Casimir inequalities for a spin-(½, ½, 3/2) Heisenberg strip with three sites, one hexagon and one octagon per cell

Each cell n ∈ ℤ has spins aₙ, bₙ and cₙ of lengths ½, ½ and 3/2 (ħ = 1), and

H = Σₙ [aₙ·bₙ + cₙ·aₙ₊₂ + aₙ·aₙ₊₁ + bₙ·cₙ₊₁].

Bound the ground-state energy per cell, e, in exact rationals by adding angular momenta.

Bounds and percentage ranges are rounded outwards (lower ends down, upper ends up), but a fraction's decimal after ≈ is rounded to the nearest. The gap and percentages come from the printed bounds.

Averaged over n, let x = ⟨aₙ·bₙ⟩, y = ⟨cₙ·aₙ₊₂⟩, z = ⟨aₙ·aₙ₊₁⟩ and u = ⟨bₙ·cₙ₊₁⟩, so that e = x + y + z + u. A block here is two groups of spins, with one coupling inside each and one between them. The pairs in a group of total length A add up to [A(A + 1) − Σs(s + 1)]/2, and groups of lengths A ≥ B have a scalar product in [−B(A + 1), AB]. A block's lowest level is a linear inequality on the means, and a linear program combines these.

Single bonds give x ≥ −3/4, y ≥ −5/4, z ≥ −3/4 and u ≥ −5/4, so e ≥ −3/4 − 5/4 − 3/4 − 5/4 = −4.

Blocks of three spins:
- b₁·(a₁ + c₂) ≥ −½×(2 + 1), so x + u ≥ −3/2 (the last optimum had −2).
- a₃·(c₁ + a₂) ≥ −½×(2 + 1), so y + z ≥ −3/2 (was −2).
Then e = (x + u) + (y + z) ≥ −3/2 − 3/2 = −3. An optimal point is x = −1/2, y = −1, z = −1/2, u = −1. Such blocks of four, five or six gain nothing in x, y, z and u alone.

All two-group blocks of up to six among nine consecutive spins (ordered a₁, b₁, c₁, a₂, …), with 24 unknowns, stay at −3.

From above, take products of blocks in which two groups at full length are coupled to their least total spin. The projection theorem gives the moments, and a bond between blocks has their product. Periods of 1, 2 and 3 cells were searched.
- Single spins, repeated every two cells: point a₁, b₂, c₂ up and b₁, c₁, a₂ down. Then x = −1/4, y = −3/4, z = −1/4 and u = −3/4, so e ≤ −2.
- Pairs, repeated every two cells: couple c₂ with b₁ to total spin 1, pointing up, so that ⟨b₁·c₂⟩ = −5/4, ⟨cᶻ₂⟩ = 5/4 and ⟨bᶻ₁⟩ = −1/4; likewise c₃ with b₂, pointing down; point a₁ up and a₂ down. Then x = −1/8, y = −5/8, z = −1/4 and u = −5/4, so e ≤ −9/4 = −2.25.
- Up to five spins, repeated every two cells: couple c₂ with b₁ + a₄ (spin 1) to total spin ½, pointing down, so that, for example, ⟨b₁·c₂⟩ = −5/4, ⟨cᶻ₂⟩ = −5/6 and ⟨bᶻ₁⟩ = 1/6; likewise c₃ with b₂ + a₅, pointing up. Then x = −1/36, y = −5/4, z = −1/36 and u = −5/4, so e ≤ −23/9 ≈ −2.5556.

Numerically, locally translation-invariant density matrices on 9 spins certify e ≥ −2.822 (2 s for the best cluster tried), and a matrix-product state of bond dimension 32 certifies e ≤ −2.744 (2 s). The gap between the rational bounds −3 and −23/9 is 0.444, about 16% of |e| ≈ 2.744. By the numerical bounds, the rational lower bound's own error is 40 to 58% of that gap.

The matrix-product state has x = −0.206, y = −1.120, z = −0.214 and u = −1.204 (uncertified). Its excess over −3, which includes its own error, is the sum of each inequality's slack times its multiplier:

inequality | slack | multiplier | product
x + u ≥ −3/2 | 0.090 | 1 | 0.090
y + z ≥ −3/2 | 0.166 | 1 | 0.166

These products, from the rounded means, add up to 0.256.